BN¹¹⁺ at a bond length of 2.5, lowest δ state: bounding the mean inverse distance from the nucleus of charge 7 from both sides by a moment bootstrap

An electron moves around two fixed nuclei on the z axis: A, of charge 7, at z = −1.25, and B, of charge 5, at z = 1.25. Its distances are a from A and b from B. E is the lowest level with angular momentum 2 about the z axis. In atomic units, without the constant Coulomb energy between A and B,
  H = −∇²/2 + V, with V = −7/a − 5/b.
Take it as known from a trial state that E ≤ −4.63308. The trial state's other means are not bounds, however. The task is to bound the mean inverse distance from the nucleus of charge 7 in the exact state, without a basis set.

Use the prolate spheroidal coordinates λ = 2(a + b)/5 and μ = 2(a − b)/5, and let p = λ² − μ², so that λ ≥ 1, −1 ≤ μ ≤ 1 and V = 8μ/(5p) − 48λ/(5p). The lowest state is unique and has no nodes beyond those that its symmetry forces, so it is χ times a function of λ and μ, where χ = (x + iy)². As ∇²χ = 0, ∇²(χf) = χΔf, where Δf = ∇²f + 2∇χ·∇f/χ. Then
  |∇λ|² = 16(λ² − 1)/(25p), |∇μ|² = 16(1 − μ²)/(25p), ∇λ·∇μ = 0, Δλ = 96λ/(25p), Δμ = −96μ/(25p).
The quantity to bound is the mean of O = 4λ/(5p) − 4μ/(5p). In the trial state, which comes from a large variational calculation, this mean is about 0.771 (computed).

Let ψ be the lowest state, ⟨X⟩ the mean of X with weight |ψ|², and g = ∇ ln(ψ/χ). For any function f, ⟨f(H − E)⟩ = 0, which after integrating by parts reads
  ⟨f|g|²/2 + f(V − E) − Δf/4⟩ = 0.
For any vector field Y, integrating by parts gives
  ⟨Y·g + div Y/2⟩ = 0,
where div includes the weight |χ|², so that div(h∇v) = ∇h·∇v + hΔv. Here Y and ∇f must stay bounded near the charges, have no jumps, and grow at most like a power, so that no boundary term is left. The bootstrap keeps a few of these identities, forgets that they come from a wave function, and allows any probability distribution of the configuration and of g that satisfies them. The bound is the most extreme mean of any allowed distribution. An identity that this distribution already satisfies can't improve it alone. One that it violates may not either, if other distributions tie with it. To prove a bound, add the identities with multipliers, so that f and Y become sums. Completing the square in g gives
  ⟨f(V − E) − Δf/4 + div Y/2 − |Y|²/(2f)⟩ ≤ 0, provided that f ≥ 0.
As f ≥ 0, this stays true with E raised to −4.63308. Call the function in these brackets U. Then if O + U ≥ C everywhere, ⟨O⟩ ≥ C, and if O − U ≤ C everywhere, ⟨O⟩ ≤ C. “Proved” means that this was verified rigorously for all configurations by Bernstein subdivision. Proved bounds are rounded outwards. Limits are for ε → 0⁺, and a vanishing probability can still add to a mean that is large there. The distributions are rounded, so they meet even the kept identities only to within about 3% of their terms.

Each round scans a list of 26 simple identities for single additions, taking each f with its matching Y. It also looks for groups, by adding all the identities up to some degree and, if they gain, dropping the least useful in turn. It sets aside additions that gain too little, are numerically doubtful, or would bring more than 6 new identities or 14 in all. Of the rest it keeps the one with the largest estimate of ln(old gap/new gap)/(n + 1), even if another has a better bound. Here n is the number of identities added, and the gap is to the trial state's mean of O. Any other additions shown are picked afterwards, and only if their bounds are worse and don't nearly tie. The tests on the distributions also come afterwards, and play no part in the choice.

First the lower bound. Start with (1) and (2):
  (1) f = 1: ⟨|g|²⟩/2 + 8⟨μ/p⟩/5 − 48⟨λ/p⟩/5 − E = 0.
  (2) Y = ∇λ: ⟨∇λ·g⟩ + 48⟨λ/p⟩/25 = 0.
These alone give nothing beyond the range of O itself (computed).

Round 1. Some of the candidate identities:
  (3) f = μ²: ⟨μ²|g|²⟩/2 − 8⟨1/p⟩/25 + 56⟨μ²/p⟩/25 − 48⟨λμ²/p⟩/5 + 8⟨μ³/p⟩/5 − E⟨μ²⟩ = 0.
  (4) Y = μ²∇λ: ⟨μ²∇λ·g⟩ + 48⟨λμ²/p⟩/25 = 0.
  (5) Y = ∇μ: ⟨∇μ·g⟩ − 48⟨μ/p⟩/25 = 0.
  (6) Y = μ∇μ: ⟨μ∇μ·g⟩ + 8⟨1/p⟩/25 − 56⟨μ²/p⟩/25 = 0.
  (7) f = μ: ⟨μ|g|²⟩/2 + 24⟨μ/p⟩/25 − 48⟨λμ/p⟩/5 + 8⟨μ²/p⟩/5 − E⟨μ⟩ = 0.
  (8) Y = μ∇λ: ⟨μ∇λ·g⟩ + 48⟨λμ/p⟩/25 = 0.
  (9) Y = λ∇μ: ⟨λ∇μ·g⟩ − 48⟨λμ/p⟩/25 = 0.
Adding identities to those kept so far would give (computed):
  (3) and (4): ⟨O⟩ ≥ 0.26
  (5): ⟨O⟩ ≥ 0.46
  (6): ⟨O⟩ ≥ 0.62
  (7) and (8): no gain (meaning under about 1% of what is left to gain)
  (9): ⟨O⟩ ≥ 0.28
Keep (6). With f = 0.52 and Y = 1.5∇λ − 0.9μ∇μ, ⟨O⟩ ≥ 0.61 is proved.
The allowed distribution with the smallest ⟨O⟩ is about this one (computed), which no wave function has:
  probability 0.78 at λ = 1.65, μ = −0.48 (1.5 from A), with g = −2.88∇λ − 0.83∇μ
  probability 0.22 at λ = 1.65, μ = 0.49 (1.5 from B), with g = −2.88∇λ + 0.85∇μ

Round 2. Some of the candidate identities, tested on this distribution with E = −4.63308:
  (5) as above.
    Here the left side is −0.091 + 0.205 ≈ 0.114.
  (10) f = λ: ⟨λ|g|²⟩/2 − 24⟨λ/p⟩/25 − 48⟨λ²/p⟩/5 + 8⟨λμ/p⟩/5 − E⟨λ⟩ = 0.
    Here the left side is 3.1 − 0.6 − 10.5 − 0.3 + 7.6 ≈ −0.7.
  (11) Y = λ∇λ: ⟨λ∇λ·g⟩ + 56⟨λ²/p⟩/25 − 8⟨1/p⟩/25 = 0.
    Here the left side is −2.10 + 2.45 − 0.13 ≈ 0.22.
Adding identities to those kept so far would give (computed):
  (5): ⟨O⟩ ≥ 0.629
  (5), (10) and (11): ⟨O⟩ ≥ 0.656
Keep (5), (10) and (11). Leaving one of them out would give, for example (computed):
  (5) and (10) alone: ⟨O⟩ ≥ 0.629
  (10) and (11) alone: ⟨O⟩ ≥ 0.632
With f = 0.5 + 0.184λ and Y = (1.4 + 0.7λ)∇λ + (0.4 − 1.45μ)∇μ, ⟨O⟩ ≥ 0.652 is proved.
The allowed distribution with the smallest ⟨O⟩ is about this one (computed), which no wave function has:
  probability 0.774 at λ = 1.53, μ = −0.45 (1.4 from A), with g = −3.16∇λ − 1.35∇μ
  probability 0.14 at λ = 1.45, μ = 0.67 (0.98 from B), with g = −3.15∇λ + 0.75∇μ
  probability 0.086 at λ = 3.1, μ = −1 (on the axis, 2.6 from A), with g = −3.34∇λ − 1.73∇μ
  probability 0.006ε at λ = 1/ε + 1, μ = 1 (far away, on the axis, on the side of B), with g = −3.8∇λ

Round 3. Some of the candidate identities, tested on this distribution with E = −4.63308:
  (9) as above.
    Here the left side is −0.349 + 0.380 ≈ 0.031.
  (12) Y = μ²∇μ: ⟨μ²∇μ·g⟩ + 16⟨μ/p⟩/25 − 64⟨μ³/p⟩/25 = 0.
    Here the left side is −0.0404 − 0.0743 + 0.0448 ≈ −0.0699.
  (7) as above.
    Here the left side is −0.88 − 0.11 + 1.90 + 0.19 − 1.58 ≈ −0.48.
  (8) as above.
    Here the left side is 0.499 − 0.380 ≈ 0.119.
  (3) as above.
    Here the left side is 0.79 − 0.15 + 0.27 − 1.90 − 0.03 + 1.42 ≈ 0.40.
  (4) as above.
    Here the left side is −0.467 + 0.381 ≈ −0.086.
  (13) Y = λ²∇μ: ⟨λ²∇μ·g⟩ − 48⟨λ²μ/p⟩/25 = 0.
    Here the left side is −0.537 + 0.687 ≈ 0.150.
Adding identities to those kept so far would give (computed):
  (9): ⟨O⟩ ≥ 0.657
  (12): ⟨O⟩ ≥ 0.675
  (3), (4), (7), (8), (12) and (13): ⟨O⟩ ≥ 0.742
Keep (3), (4), (7), (8), (12) and (13). Leaving one of them out would give, for example (computed):
  (3), (4), (7), (8) and (12) alone: ⟨O⟩ ≥ 0.728
  (3), (4), (7), (8) and (13) alone: ⟨O⟩ ≥ 0.695
With f = 0.6777 + 0.483λ + 0.7μ − 0.36μ² and Y = (1.96 + 1.8λ + 2.2μ − 1.4μ²)∇λ + (0.7 − 2.25μ + 0.36λ² − 2.7μ²)∇μ, ⟨O⟩ ≥ 0.741 is proved.

Round 4. Some of the candidate identities:
  (14) Y = λμ∇μ: ⟨λμ∇μ·g⟩ + 8⟨λ/p⟩/25 − 56⟨λμ²/p⟩/25 = 0.
  (15) f = μ³: ⟨μ³|g|²⟩/2 − 24⟨μ/p⟩/25 + 96⟨μ³/p⟩/25 − 48⟨λμ³/p⟩/5 + 8⟨μ⁴/p⟩/5 − E⟨μ³⟩ = 0.
  (16) Y = μ³∇λ: ⟨μ³∇λ·g⟩ + 48⟨λμ³/p⟩/25 = 0.
  (17) Y = λμ∇λ: ⟨λμ∇λ·g⟩ + 56⟨λ²μ/p⟩/25 − 8⟨μ/p⟩/25 = 0.
Adding identities to those kept so far would give (computed):
  (14): ⟨O⟩ ≥ 0.7453
  (15) and (16): ⟨O⟩ ≥ 0.7604
  (17): no gain
  (9): ⟨O⟩ ≥ 0.7428
Keep (15) and (16). Leaving one of them out would give, for example (computed):
  (15) alone: ⟨O⟩ ≥ 0.7450
  (16) alone: no gain
With f = 0.7593 + 0.562λ + 0.907μ + 0.04μ² + 0.28μ³ and Y = (2.2045 + 2.1λ + 2.83μ − 0.1μ² + μ³)∇λ + (1.07 − 1.94μ + 0.4λ² − 2.4μ²)∇μ, ⟨O⟩ ≥ 0.7598 is proved.

Now the upper bound. Start with (1) and (2).
With f = 0.2 and Y = 2∇λ, ⟨O⟩ ≤ 5.5 is proved.
The allowed distribution with the largest ⟨O⟩ is about this one (computed), which no wave function has:
  probability 1 at λ = 1/ε + 1, μ = 0 (far away, in the midplane), with g = −10∇λ
  probability 6.8ε at λ = 1, μ = ε − 1 (at A), with g = −10∇λ

Round 1. Some of the candidate identities, tested on this distribution with E = −4.63308:
  (5) as above.
    Here the left side is 0 + 6.53 ≈ 6.53.
  (12) as above.
    Here the left side is 0 − 2.18 + 8.70 ≈ 6.52.
  (6) as above.
    Here the left side is 0 + 1.09 − 7.62 ≈ −6.53.
  (7) as above.
    Here the left side is 0 − 3.3 + 32.6 + 5.4 + 0 ≈ 34.7.
  (8) as above.
    Here the left side is 0 − 6.53 ≈ −6.53.
Adding identities to those kept so far would give (computed):
  (5): ⟨O⟩ ≤ 2.2
  (12): ⟨O⟩ ≤ 2.2
  (6): ⟨O⟩ ≤ 1.1
  (7) and (8): ⟨O⟩ ≤ 5.2
Keep (6). With f = 0.46 and Y = 2∇λ − 2μ∇μ, ⟨O⟩ ≤ 1.15 is proved.
The allowed distribution with the largest ⟨O⟩ is about this one (computed), which no wave function has:
  probability 1 at λ = 1.39, μ = −0.69 (0.88 from A), with g = −4.35∇λ − 3∇μ

Round 2. Some of the candidate identities, tested on this distribution with E = −4.63308:
  (7) as above.
    Here the left side is −3.39 − 0.45 + 6.32 + 0.52 − 3.20 ≈ −0.20.
  (8) as above.
    Here the left side is 1.23 − 1.26 ≈ −0.03.
  (9) as above.
    Here the left side is −0.96 + 1.26 ≈ 0.30.
  (5) as above.
    Here the left side is −0.691 + 0.910 ≈ 0.219.
  (10) as above.
    Here the left side is 6.8 − 0.9 − 12.7 − 1.1 + 6.4 ≈ −1.5.
  (11) as above.
    Here the left side is −2.48 + 2.97 − 0.22 ≈ 0.27.
Adding identities to those kept so far would give (computed):
  (7), (8) and (9): ⟨O⟩ ≤ 0.87
  (5): ⟨O⟩ ≤ 0.99
  (10) and (11): no gain
  (9): ⟨O⟩ ≤ 1.01
Keep (7), (8) and (9). Leaving one of them out would give, for example (computed):
  (7) and (9) alone: ⟨O⟩ ≤ 1.00
  (7) and (8) alone: ⟨O⟩ ≤ 1.04
With f = 0.67 − 0.61μ and Y = (2.43 − 2.4μ)∇λ + (0.8λ − 2.4μ)∇μ, ⟨O⟩ ≤ 0.872 is proved.
The allowed distribution with the largest ⟨O⟩ is about this one (computed), which no wave function has:
  probability 0.955 at λ = 1.56, μ = −0.49 (1.3 from A), with g = −3.72∇λ − 2.5∇μ
  probability 0.029 at λ = 1.16, μ = −1 (on the axis, 0.20 from A), with g = −3.77∇λ − 2.6∇μ
  probability 0.016 at λ = 1, μ = 0.65 (between A and B, 0.44 from B), with g = −3.18∇λ + 2.78∇μ

Round 3. Some of the candidate identities, tested on this distribution with E = −4.63308:
  (18) f = λμ: ⟨λμ|g|²⟩/2 + 8⟨λμ²/p⟩/5 − 48⟨λ²μ/p⟩/5 − E⟨λμ⟩ = 0.
    Here the left side is −2.75 + 0.44 + 5.90 − 3.49 ≈ 0.10.
  (17) as above.
    Here the left side is 1.22 − 1.38 + 0.09 ≈ −0.07.
  (10) as above.
    Here the left side is 5.5 − 0.8 − 11.5 − 0.7 + 7.1 ≈ −0.4.
  (11) as above.
    Here the left side is −2.40 + 2.69 − 0.18 ≈ 0.11.
  (5) as above.
    Here the left side is −0.501 + 0.536 ≈ 0.035.
  (19) f = λ²: ⟨λ²|g|²⟩/2 + 8⟨1/p⟩/25 − 56⟨λ²/p⟩/25 − 48⟨λ³/p⟩/5 + 8⟨λ²μ/p⟩/5 − E⟨λ²⟩ = 0.
    Here the left side is 8.6 + 0.2 − 2.7 − 17.4 − 1.0 + 11.0 ≈ −1.3.
Adding identities to those kept so far would give (computed):
  (17) and (18): no gain
  (10) and (11): ⟨O⟩ ≤ 0.840
  (5), (10), (18) and (19): ⟨O⟩ ≤ 0.792
Keep (5), (10), (18) and (19). Leaving one of them out would give, for example (computed):
  (5), (10) and (19) alone: ⟨O⟩ ≤ 0.807
  (5), (10) and (18) alone: ⟨O⟩ ≤ 0.848
With f = 1.4904 − 0.2λ − 1.09μ + 0.04λ² + 0.06λμ and Y = (4.62 − 3.3μ)∇λ + (2.4 − 0.3λ − 3.99μ)∇μ, ⟨O⟩ ≤ 0.793 is proved.
The allowed distribution with the largest ⟨O⟩ is about this one (computed), which no wave function has:
  probability 0.541 at λ = 1.42, μ = −0.59 (1.0 from A), with g = −3.49∇λ − 2.3∇μ
  probability 0.22 at λ = 2.1, μ = −0.59 (1.9 from A), with g = −3.62∇λ − 2.27∇μ
  probability 0.12 at λ = 1.82, μ = 0.25 (2.0 from B), with g = −3.74∇λ − 0.84∇μ
  probability 0.11 at λ = 1.18, μ = 0.17 (1.3 from B), with g = −3.57∇λ − 1.2∇μ
  probability 0.009 at λ = 1.17, μ = −1 (on the axis, 0.21 from A), with g = −3.4∇λ − 2.59∇μ

Round 4. Some of the candidate identities, tested on this distribution with E = −4.63308:
  (11) as above.
    Here the left side is −2.42 + 2.60 − 0.17 ≈ 0.01.
  (12) as above.
    Here the left side is −0.129 − 0.144 + 0.259 ≈ −0.014.
  (17) as above.
    Here the left side is 1.06 − 1.14 + 0.07 ≈ −0.01.
  (14) as above.
    Here the left side is 0.304 + 0.245 − 0.527 ≈ 0.022.
Adding identities to those kept so far would give (computed):
  (17): ⟨O⟩ ≤ 0.7915
  (11), (12), (14) and (17): ⟨O⟩ ≤ 0.7851
  (12): ⟨O⟩ ≤ 0.7912
  (14): ⟨O⟩ ≤ 0.7910
  (11): ⟨O⟩ ≤ 0.7909
Keep (11), (12), (14) and (17). Leaving one of them out would give, for example (computed):
  (11), (12) and (17) alone: ⟨O⟩ ≤ 0.7880
  (11), (12) and (14) alone: ⟨O⟩ ≤ 0.7865
With f = 2.0825 − 0.57λ − 1.26μ + 0.06λ² + 0.193λμ and Y = (6.239 − λ − 3.9μ + 0.5λμ)∇λ + (3 − 0.6λ − 5.265μ + 0.8λμ − 0.09μ²)∇μ, ⟨O⟩ ≤ 0.7856 is proved.

Together, 0.7598 ≤ ⟨O⟩ ≤ 0.7856.